Barta's bound for the XY model on a polyhedron of 9 quadrilaterals and 3 hexagons

For 17 spins 1/2, H = Σ (SᵢˣSⱼˣ + SᵢʸSⱼʸ) over 27 bonds: the path 1–2–…–17, 1–4, 1–10, 2–13, 3–14, 5–14, 6–9, 7–14, 8–17, 11–16, 12–15, 14–17. Bound the lowest energy E with total Sᶻ = 1/2, and the step from E to the lowest energy with Sᶻ = 3/2.

Bounds are rounded outwards (lower ones down, upper ones up) unless marked “about”, and the stars' minima are rounded down. Errors and the step's range come from the printed bounds.

Rotating the sublattice {2,4,6,8,10,12,14,16} by π about z (Marshall) makes every exchange element −1/2, so E ≥ min Hψ/ψ for any ψ > 0 on the 24,310 configurations with 8 spins down. If a counts antiparallel bonds, ψ = 1 has Hψ/ψ = −0.5a. As a is at most 27 and averages 27×2×8×9/(17×16) = 243/17, −13.5 ≤ E ≤ −7.147.

Take ψ = tᵃ with t = 1.12. Exchanging an antiparallel bond's spins adds −½t^(the change in a) to the diagonal energy. The worst configuration at each a:
a | configurations | down spins of the worst | Hψ/ψ
27 | 1 | {2,4,6,8,10,12,14,16} | −½(21t⁻⁴ + 6t⁻⁷) ≥ −8.030
24 | 9 | {1,3,5,7,9,11,13,15} | −½(4t⁻² + 15t⁻⁴ + 5t⁻⁵) ≥ −7.780
23 | 24 | {2,4,6,8,10,11,14,15} | −½(4 + 4t⁻² + 2t⁻³ + 10t⁻⁴ + 3t⁻⁵) ≥ −8.335
22 | 27 | {1,3,5,6,8,11,13,15} | −½(3 + t⁻¹ + 7t⁻² + 3t⁻³ + 8t⁻⁴) ≥ −8.347
21 | 120 | {1,3,6,8,11,13,14,15} | −½(2t + 2 + t⁻¹ + 12t⁻² + 4t⁻⁴) ≥ −8.621
20 | 291 | {2,3,5,7,8,10,12,16} | −½(2t + 6 + t⁻¹ + 8t⁻² + 3t⁻⁴) ≥ −8.709
19 | 645 | {1,2,5,8,9,11,14,15} | −½(10 + 4t⁻¹ + 4t⁻² + t⁻⁴) ≥ −8.698
18 | 1188 | {2,4,5,7,8,10,12,15} | −½(2t² + 3t + 6 + 5t⁻² + 2t⁻⁴) ≥ −8.563
17 | 1959 | {1,2,5,7,8,11,14,15} | −½(2t² + 3t + 9 + 3t⁻²) ≥ −8.631
16 | 3048 | {2,4,5,8,9,11,13,16} | −½(2t³ + 2t² + 12) ≥ −8.660
15 | 3672 | {1,5,7,10,11,13,14,17} | −½(2t⁵ + t⁴ + 12) ≥ −8.550
14 | 4404 | {2,3,4,6,7,8,11,12} | −½(2t⁵ + 4t² + 8) ≥ −8.272
13 | 3258 | {3,5,6,7,10,11,13,14} | −½(2t⁵ + t⁴ + 4t² + 6) ≥ −8.058
12 | 2811 | {1,2,6,7,8,11,12,13} | −½(2t⁵ + 2t⁴ + 4t² + 4) ≥ −7.845
11 | 1428 | {5,6,7,10…14} | −½(4t⁴ + 2t³ + 3t² + t + 1) ≥ −7.494
10 | 930 | {1,2,6,7,8,9,12,13} | −½(2t⁵ + 3t⁴ + 4t² + 1) ≥ −7.132
9 | 303 | {5,6,7,9,12,13,14,15} | −½(2t⁵ + 4t⁴ + 2t² + 1) ≥ −6.664
8 | 156 | {1,4,5,6,9,10,11,12} | −½(t⁷ + 5t⁴ + 2t²) ≥ −6.294
7 | 30 | {2…7,13,14} | −½(2t⁵ + 3t⁴ + 2t²) ≥ −5.378
6 | 6 | {1…6,9,10} | −½(2t⁵ + 4t⁴) ≥ −4.910
So E ≥ −8.709. Raising t worsens the row a = 16, and lowering it a = 20. Numerically, those values of a hold 17% and 5.6% of the true state's weight.

For comparison, a star of d bonds with Sᶻ = m has its lowest level at −Δ/4 − ½√((d+1)²/4 + (Δ² − 1)m²) if |m| ≤ (d − 1)/2, where Δ = 0 is the zz coupling. Its polarized states, at Δd/4, lie higher. H is the sum of the stars of 3 and 6 bonds around {2,4,6,8,10,12,14,16}, with the minima −4/4 and −½√(3.5² − 1×0.5²), so E ≥ −7×1 − 1.733 = −8.733.

The eigenvector certifies −7.75074 ≤ E ≤ −7.75073. Barta's and Rayleigh's bounds, each optimized, with parameters counted after symmetry and errors relative to that upper end:
  tᵃ (1 parameter): −8.680 (12%) and −7.629 (1.6%)
  a factor per bond and site (11 parameters): −8.540 (10%) and −7.658 (1.2%)
  + pairs at distance 2 (22 parameters, 0.3 s): −8.130 (4.9%) and −7.735 (0.20%)
  + all pairs (30 parameters, 1 s): −7.962 (2.7%) and −7.7455 (0.067%)
Rayleigh's best t is about 1.163, and at its unrounded value Barta's bound is about −9.0.

With 7 spins down, such functions give [−7.713, −7.5114]. So by them alone the step lies between −7.713 + 7.7455 = 0.0325 and −7.5114 + 7.962 = 0.4506. That sector's eigenvector certifies [−7.51552, −7.51551], and the two eigenvectors narrow the difference to [0.23521, 0.23523].